Freezing one spin at a time: a lower bound for 5-aminopentadienal in the Hubbard model

The molecule is C₅H₇NO, with the SMILES NC=CC=CC=O. Its seven heavy atoms, numbered in that order, have one π orbital each, and the six bonds are 1–2–…–7. The Hamiltonian is H = −t Σ hᵢⱼ + Σ εᵢnᵢ + U Σ nᵢ↑nᵢ↓, where hᵢⱼ = Σσ (c†ᵢσ cⱼσ + h.c.) hops along a bond. Here t = 1 and U = 2, so energies are in units of t. The site energy εᵢ is −2.5 on nitrogen 1, −1 on oxygen 7, and 0 elsewhere.

We bound E₀, the lowest energy of this finite lattice model with eight π electrons, from below using only 7×7 matrices.

Bounds are rounded outwards (lower ones down, upper ones up), unless marked “about”. Gaps and percentages come from the printed numbers.

The Hückel levels are −2.900, −1.929, −1.418, −0.590, 0.348, 1.199 and 1.789, so eight free electrons close a shell below a gap of 0.938. Minimizing the one-body part and the interaction separately gives about −11.67. From above, the best determinant found gives −8.638 and a Lanczos vector of spin 0 over 1225 determinants gives E₀ ≤ −9.063, a correlation energy of 0.425.

Every multiplet has a state with four electrons of each spin. Write H = H↑ + H↓, where H↑ has the up spins' one-body terms and half of the interaction. The down electrons don't move in H↑ (a Falicov–Kimball model), so its minimum is found by freezing them on four atoms, raising those by 1, and filling the lowest four levels. H↓ has the same minimum. There are 35 patterns, and all were bounded in interval arithmetic in <0.01 s. These are the lowest eight and the highest two. A bond is cut if just one of its ends holds a frozen electron.

frozen on | equivalent patterns | bonds cut | moving electrons there | energy ≥
{2, 3, 4, 6} | 1 | 4 | 1.42 | −5.2921
{2, 4, 5, 6} | 1 | 4 | 1.43 | −5.2843
{2, 3, 5, 6} | 1 | 4 | 1.57 | −5.1351
{3, 4, 5, 6} | 1 | 2 | 1.51 | −5.1344
{2, 3, 4, 5} | 1 | 2 | 1.55 | −5.0965
{2, 4, 6, 7} | 1 | 5 | 1.60 | −5.0767
{1, 2, 4, 6} | 1 | 5 | 1.66 | −4.9853
{2, 5, 6, 7} | 1 | 3 | 1.73 | −4.9190
{1, 3, 5, 7} | 1 | 6 | 2.15 | −4.3100
{1, 4, 5, 7} | 1 | 4 | 2.39 | −4.2790

With {2, 3, 4, 6} frozen, the filled levels are −2.786, −1.588, −0.898 and −0.020, and the next is 1.223. Before rounding, the filled levels add up to the table's first energy, so E₀ ≥ 2×(−5.2921) = −10.5842. That closes 42% of the distance from −11.67 to the upper bound and leaves 358% of the correlation energy.

Nothing yet makes the frozen and the moving electrons share one density, as the two spins do at Sᶻ = 0 in any multiplet. Adding Σ wᵢ(nᵢ↑ − nᵢ↓) to H↑ and subtracting it from H↓ leaves H unchanged, and keeps the halves mirror images. A moving electron now pays wᵢ and a frozen one −wᵢ. The table gives densities per spin and atom for the pattern above, each rounded on its own, and tuned values of w, with w₁ = 0.

atom | frozen | moving | trial state | w
1 | 0 | 0.96 | 0.92 | 0
2 | 1 | 0.30 | 0.47 | −0.46
3 | 1 | 0.54 | 0.53 | −0.32
4 | 1 | 0.32 | 0.48 | −0.43
5 | 0 | 0.72 | 0.52 | −0.43
6 | 1 | 0.25 | 0.44 | −0.48
7 | 0 | 0.90 | 0.64 | −0.12

lowest patterns now | bonds cut | filled levels' sum ≥ | Σw over the pattern | energy ≥
{1, 3, 5, 7} | 6 | −5.4877 | −0.87 | −4.6177
{1, 2, 4, 7} | 4 | −5.6267 | −1.01 | −4.6167
{3, 5, 6, 7} | 3 | −5.9623 | −1.35 | −4.6123
{1, 2, 4, 6} | 5 | −5.9812 | −1.37 | −4.6112
{3, 4, 6, 7} | 3 | −5.9601 | −1.35 | −4.6101
{2, 4, 6, 7} | 5 | −6.0998 | −1.49 | −4.6098

So E₀ ≥ 2×(−4.6177) = −9.2354, and the gap shrinks by 89%, to 41% of the correlation energy. For other electron numbers N the same steps give:

U | N | a lowest pattern at w = 0 | bonds cut | E₀ ≥ | with tuned w | E₀ ≤ (determinant)
2 | 6 | {2, 5, 6} | 4 | −11.330 | −9.896 | −9.403
2 | 10 | {2, 3, 4, 5, 6} | 2 | −6.835 | −5.928 | −5.532